Magnetization steps of spins 1/2 and 1 on a centred cube with capped faces and no cube edges

Sites 1…14 have spin s = 1/2; site 15 has spin s = 1. H = Σ J Sᵢ·Sⱼ over 32 bonds:
J = 4 on 1–9, 1–11, 1–13, 2–10, 2–11, 2–13, 3–9, 3–12, 3–13, 4–10, 4–12, 4–13, 5–9, 5–11, 5–14, 6–10, 6–11, 6–14, 7–9, 7–12, 7–14, 8–10, 8–12, 8–14
J = 1 on 1–15, 2–15, 3–15, 4–15, 5–15, 6–15, 7–15, 8–15
Bound the lowest energy E(S) of each total spin. With M the total Sᶻ, which M are provably the ground state's in H − hM?

Bounds on E(S) are rounded outwards (lower ones down, upper ones up), and the largest ε is rounded up. Gaps, steps and percentages come from the printed numbers.

The polarized state has E(8) = 24×1 + 8×0.5 = 28. A magnon Σ uᵢS⁻ᵢ lowers this by ε if εuᵢ = Σⱼ J sⱼ(uᵢ − uⱼ). Here Σⱼ J sⱼ is 7 on {1…8}, 8 on {9…14} and 4 on {15}, which leads to ε(ε − 7)⁴(ε − 8)²(ε² − 15ε + 40)³(ε² − 19ε + 64) = 0. The largest ε is the top root of ε² − 19ε + 64, just under 14.6235. With each spin split into 2s spins 1/2, magnons are bosons whose hard cores and SᶻSᶻ repulsion (J > 0) only raise the energy, so E(8 − k) ≥ 28 − 14.6235k, and ε is the saturation field.

For S = 4, split H − 8M into solvable pieces and their symmetry images, whose minima add up to a lower bound. S(A) sums the spins on the sites A, and a ⊗ b → c gives the sizes of two spins and of their sum. M′ is a piece's own M:
  (1/3) S₁₅·S(1,2) − (2/3)M′ is least at 1 ⊗ 1 → 1: (1/3)×(−1) − (2/3)×1 = −1 [12 images]
  2 S(1,2)·S(11,13) − 2M′ is least at 1 ⊗ 1 → 0: 2×(−2) − 2×0 = −4 [12 images]
Bonds in several pieces get their full J: 2×2 = 4 on 1–9; 3×1/3 = 1 on 1–15 (and bonds equivalent by symmetry). The pieces' fields total 3×2 + 3×2/3 = 8 on 1…8; 4×2 = 8 on 9…14; 12×2/3 = 8 on 15. The sum is −12×1 − 12×4 = −60, so at M = S, E(S) ≥ −60 + 8S.

A moment bound minimizes ⟨H⟩ requiring only ⟨O†O⟩ ≥ 0 for spin polynomials O of a given degree (at degree 3, scalars and vectors on connected sites), and that S² acts as S(S+1) in the moments used. From degree 2 it also uses two facts about a sector's lowest state: ⟨[H, Sᵢ·Sⱼ×Sₖ]⟩ = 0, and ⟨[O, [H, O]]⟩ ≥ 0 for O = Σ c Sᵢ·Sⱼ. At S = 4 the sizes are 9 (<0.1 s), 147 (0.2 s) and 953 (2 s) moments. Certified bounds on E(S), with the pieces retuned for each S:
S | multiplets | magnons ≥ | pieces ≥ | degree 1 ≥ | degree 2 ≥ | degree 3 ≥ | trial ≤
7 | 14 | 13.376 | 13.000 | −34.042 | 13.370 | 13.376 | 13.377
6 | 91 | −1.247 | −2.000 | −46.310 | −0.262 | 0.028 | 0.061
5 | 363 | −15.871 | −17.000 | −56.685 | −12.092 | −11.654 | −11.518
4 | 987 | −30.494 | −28.000 | −65.214 | −21.717 | −21.361 | −21.148
3 | 1911 | −45.118 | −36.000 | −71.947 | −29.126 | −28.856 | −28.605
2 | 2639 | −59.741 | −41.000 | −76.940 | −34.371 | −34.129 | −33.973
1 | 2431 | −74.365 | −41.000 | −80.240 | −37.579 | −37.396 | −37.317
0 | 1001 | −88.988 | −41.000 | −78.693 | −39.105 | −38.959 | −38.939

Relative to the spectrum's width, about 28 + 38.939 = 66.939, the worst gaps to the trial energies are 75% for magnons (at S = 0), 11% for pieces (at S = 3), 71% for degree 1 (at S = 7), 0.86% for degree 2 (at S = 5) and 0.37% for degree 3 (at S = 3).

M = S is lowest wherever its trial energy − hS is below the lower bound − hS′ of every other spin S′. That proves these steps below saturation:
  M = 0 between h = 0 and −37.396 + 38.939 = 1.543
  M = 1 between h = −37.317 + 38.959 = 1.642 and −34.129 + 37.317 = 3.188
  M = 2 between h = −33.973 + 37.396 = 3.423 and −28.856 + 33.973 = 5.117
  M = 3 between h = −28.605 + 34.129 = 5.524 and −21.361 + 28.605 = 7.244
  M = 4 between h = −21.148 + 28.856 = 7.708 and −11.654 + 21.148 = 9.494
  M = 5 between h = −11.518 + 21.361 = 9.843 and 0.028 + 11.518 = 11.546
  M = 6 between h = 0.061 + 11.654 = 11.715 and 13.376 − 0.061 = 13.315
  M = 7 between h = 13.377 − 0.028 = 13.349 and 28 − 13.377 = 14.623
The widest of these, at 1/2 of the full M, spans 12% of the saturation field. The graph is bipartite, so Lieb–Mattis gives S = 0 at h = 0 without any numerics.